A sum of squares for an Ising–XXZ model on a triangle with a tail

Each site has a spin ½ with Pauli matrices X, Y, Z, and a string is a product of these. Enclose the lowest eigenvalue E₀ of
  (a) H = −Z₁Z₂ − 2Z₁Z₃ − 2Z₂Z₃ − 2Z₃Z₄ + 2X₃X₄ + 2Y₃Y₄ + X₁X₂ + Y₁Y₂
  (b) H = 2Z₁Z₂ + 4Z₁Z₃ + 2Z₂Z₃ + 4Z₃Z₄ + X₃X₄ + Y₃Y₄ + 2X₁X₂ + 2Y₁Y₂
  (c) H = 3Z₁Z₂ + 3Z₁Z₃ + 3Z₂Z₃ + 3Z₃Z₄ + 4X₂X₃ + 4Y₂Y₃

Bounds are rounded outwards (lower ones down, upper ones up). Unless stated otherwise, percentages come from the rounded numbers as printed.

(a) Giving each term its own lowest eigenvalue, E₀ ≥ −13. The aim is to write the energy as a constant plus squares A†A, whose means cannot be negative. H is unchanged by the site permutation (1 2). Average the ground state over the group that this generates, and write ≃ between operators that then have equal means. Then H ≃ −Z₁Z₂ − 4Z₁Z₃ − 2Z₃Z₄ + 2X₃X₄ + 2Y₃Y₄ + X₁X₂ + Y₁Y₂. In A†A, two strings with real coefficients leave a cross term only if they commute, and a relative factor i reverses that. Take
  A₁ = 2X₃ + X₄ + 2iZ₁Y₃ + iZ₃Y₄
    A₁†A₁ = 10 + 4X₃X₄ − 8Z₁Z₃ + 4Y₃Y₄ − 2Z₃Z₄
  A₂ = X₁ + X₂ + iY₁Z₂ + iZ₁Y₂
    A₂†A₂ = 4 + 4X₁X₂ − 4Z₁Z₂ + 4Y₁Y₂
Let W = 2A₁†A₁ + A₂†A₂, and compare it with the energy term by term:
operator | coefficient in W | in 4H
Z₁Z₂ | −4 | −4
Z₁Z₃ | 2·(−8) = −16 | −16
Z₃Z₄ | 2·(−2) = −4 | −8
X₃X₄ | 2·4 = 8 | 8
Y₃Y₄ | 2·4 = 8 | 8
X₁X₂ | 4 | 4
Y₁Y₂ | 4 | 4
1 | 2·10 + 4 = 24 | 0
So 4H ≃ W − 24 − 4Z₃Z₄. As ⟨W⟩ ≥ 0 and no string's mean exceeds 1 in size, E₀ ≥ (−24 − 4)/4 = −7.

For an upper bound, take the uniform mixture with Z₁Z₃ = Z₂Z₃ = Z₃Z₄ = 1. Only products of the fixed strings have nonzero means, so ⟨Z₁Z₂⟩ = 1, ⟨X₃X₄⟩ = ⟨Y₃Y₄⟩ = ⟨X₁X₂⟩ = ⟨Y₁Y₂⟩ = 0. This gives ⟨H⟩ = −1 − 2 − 2 − 2 = −7. The bounds meet, so E₀ = −7.

(b) Term by term, E₀ ≥ −18. Take
  A₁ = 6 + 4Z₁Z₃ + 2Z₂Z₃ + X₃X₄ + Y₃Y₄ + 2X₁X₂ + 2Y₁Y₂
    A₁² = 66 + 48Z₁Z₃ + 24Z₂Z₃ + 12X₃X₄ + 12Y₃Y₄ + 24X₁X₂ + 24Y₁Y₂ + 8Z₁Z₂ − 2Z₃Z₄ + 4X₁X₂X₃X₄ + 4Y₁Y₂X₃X₄ + 4X₁X₂Y₃Y₄ + 4Y₁Y₂Y₃Y₄
Let W = A₁²:
operator | in W | in 12H
Z₁Z₂ | 8 | 24
Z₁Z₃ | 48 | 48
Z₂Z₃ | 24 | 24
Z₃Z₄ | −2 | 48
X₃X₄ | 12 | 12
Y₃Y₄ | 12 | 12
X₁X₂ | 24 | 24
Y₁Y₂ | 24 | 24
X₁X₂X₃X₄ | 4 | 0
Y₁Y₂X₃X₄ | 4 | 0
X₁X₂Y₃Y₄ | 4 | 0
Y₁Y₂Y₃Y₄ | 4 | 0
1 | 66 | 0
So 12H = W − 66 + 16Z₁Z₂ + 50Z₃Z₄ − 4X₁X₂X₃X₄ − 4Y₁Y₂X₃X₄ − 4X₁X₂Y₃Y₄ − 4Y₁Y₂Y₃Y₄. Thus E₀ ≥ (−66 − 16 − 50 − 4 − 4 − 4 − 4)/12 = −37/3 ≥ −12.3334.

For an upper bound, take these blocks side by side (unnormalized, with Z = 1 on ↑):
  |↑↓⟩ − |↓↑⟩ on sites 1 and 2, with ⟨Z₁⟩ = ⟨Z₂⟩ = 0, ⟨X₁X₂⟩ = ⟨Y₁Y₂⟩ = ⟨Z₁Z₂⟩ = −1
  |↑↓⟩ − |↓↑⟩ on sites 3 and 4, with ⟨Z₃⟩ = 0, ⟨X₃X₄⟩ = ⟨Y₃Y₄⟩ = ⟨Z₃Z₄⟩ = −1
A term's mean is the product of its parts' means in the blocks. This gives ⟨H⟩ = 2·(−1) + 4·(−1) − 1 − 1 + 2·(−1) + 2·(−1) = −12.

Hence −12.3334 ≤ E₀ ≤ −12, a gap of 2.8% of the trial energy's depth below the spectrum's mean (at 0). Numerically (uncertified) E₀ ≈ −12.3246, so the upper bound has 97% of the slack.

(c) Term by term, E₀ ≥ −20. Take
  A₁ = X₂X₃ − Y₂Y₃ − iZ₁Y₂X₃ − iZ₁X₂Y₃
    A₁†A₁ = 4 + 4Z₂Z₃ + 4Z₁Z₂ + 4Z₁Z₃
  A₂ = 4X₂ + 8X₃ + 4iY₂Z₃ − 3iY₃Z₄
    A₂†A₂ = 105 + 64X₂X₃ − 32Z₂Z₃ + 64Y₂Y₃ + 48Z₃Z₄
Let W = 12A₁†A₁ + A₂†A₂:
operator | in W | in 16H
Z₁Z₂ | 12·4 = 48 | 48
Z₁Z₃ | 12·4 = 48 | 48
Z₂Z₃ | 12·4 − 32 = 16 | 48
Z₃Z₄ | 48 | 48
X₂X₃ | 64 | 64
Y₂Y₃ | 64 | 64
1 | 12·4 + 105 = 153 | 0
So 16H = W − 153 + 32Z₂Z₃. Thus E₀ ≥ (−153 − 32)/16 = −185/16 = −11.5625.

For an upper bound, take these blocks side by side:
  3|↑↑↓⟩ − 2|↑↓↑⟩ on sites 1, 2 and 3, with ⟨Z₃⟩ = ⟨Z₁Z₃⟩ = −5/13, ⟨Z₁Z₂⟩ = 5/13, ⟨X₂X₃⟩ = ⟨Y₂Y₃⟩ = −12/13, ⟨Z₂Z₃⟩ = −1
  |↑⟩ on site 4, with ⟨Z₄⟩ = 1
This gives ⟨H⟩ = 3·(5/13) + 3·(−5/13) + 3·(−1) + 3·(−5/13) + 4·(−12/13) + 4·(−12/13) = −150/13 ≤ −11.5384.

Hence −11.5625 ≤ E₀ ≤ −11.5384, a gap of 0.21% of the trial energy's depth below the spectrum's mean (at 0). Numerically E₀ ≈ −11.5440, so the lower bound has 77% of the slack. Of the unrounded lower bound's slack in the ground state, in shares rounded to add up, the squares in turn hold 0%, 100%, and the leftover terms 0%.